Inner projections for two particles in a two-dimensional trap, with dipolar repulsion

Two particles in ℝ² have H = ½(p₁² + p₂² + r₁² + r₂²) + V in oscillator units, with V = 100/r³ at distance r. E is the lowest level with relative angular momentum 5 (as for polarized fermions) and an unexcited centre of mass.

Bounds are rounded outwards (lower ones down, upper ones up). Gaps come from the printed numbers.

Write the state as f(r) times the free r⁵ exp(−r²/4). On f, H = 7 + K + V, and means ⟨…⟩ have the weight r¹¹ exp(−r²/2). Here Krᵏ = k rᵏ − k(k + 10) rᵏ⁻², so Kr = −11/r + r and Kr² = −24 + 2r². Its levels are 0, 2, 4, 6, … ⟨Krᵏ⟩ = 0 and ⟨r⟩ = μ = (693/256)√(π/2) ≈ 3.392761 give ⟨r⁻¹⟩ = (1/11)μ, ⟨r²⟩ = 12, ⟨r³⟩ = 13μ, ⟨r⁴⟩ = 168, ⟨r⁵⟩ = 195μ, ⟨r⁶⟩ = 2688 and ⟨r⁷⟩ = 3315μ.

Schwarz's inequality gives V ≥ |g⟩⟨g|/⟨g²/V⟩ for any g. Choosing g = (K − ε)f makes this weaker repulsion solvable: it lifts as many of K's levels above ε as the quadratic form G = ⟨fg⟩ + ⟨g²/V⟩ has negative directions. Try f = 1, with Kf = 0 and 1/V = r³/100:
⟨r³f²⟩ = ⟨r³⟩ = 13μ.
So G ≈ 0.44106ε² − ε, negative from 0 to 2.267. K's next level is 2, so this proves only E − 7 ≥ 2.

At ε = 2.199, two levels must be lifted:
f = 1 + 0.0441r − 0.0772r²
g = −0.4851/r − 0.3462 − 0.0528759r + 0.0153628r²
⟨fg⟩ ≈ −0.1336
⟨g²/V⟩ ≈ 0.09124;
f = 1 − 1.19r + 0.401r²
g = 13.09/r − 11.823 + 1.42681r − 0.079799r²
⟨fg⟩ ≈ −7.156042
⟨g²/V⟩ ≈ 7.155461.
G ≈ [[−0.04236, 0.000507], [0.000507, −0.000581]] is negative definite, so E − 7 ≥ 2.199. Bazley's projection on 1, 2, 4, 8 and 16 of K's eigenfunctions gives 2.000, 2.188, 2.19861, 2.1992315 and 2.199237585.

Building f from the first n of 1, r, r², …, with Rayleigh–Ritz in the same, encloses E − 7. Gaps are relative to V's shift of this level, about 2.20.
n | lower | upper | gap | time
2 | 1.99 | 2.29 | 14% | 8 ms
3 | 2.19912 | 2.19941 | 0.013% | 9 ms
4 | 2.199208 | 2.199271 | 0.0029% | 10 ms
6 | 2.1992361 | 2.1992383 | 0.00010% | 20 ms
8 | 2.199237580 | 2.199237594 | 6.4×10⁻⁷% | 30 ms
So, with Bazley's lower bound, 9.199237585 ≤ E ≤ 9.199237594.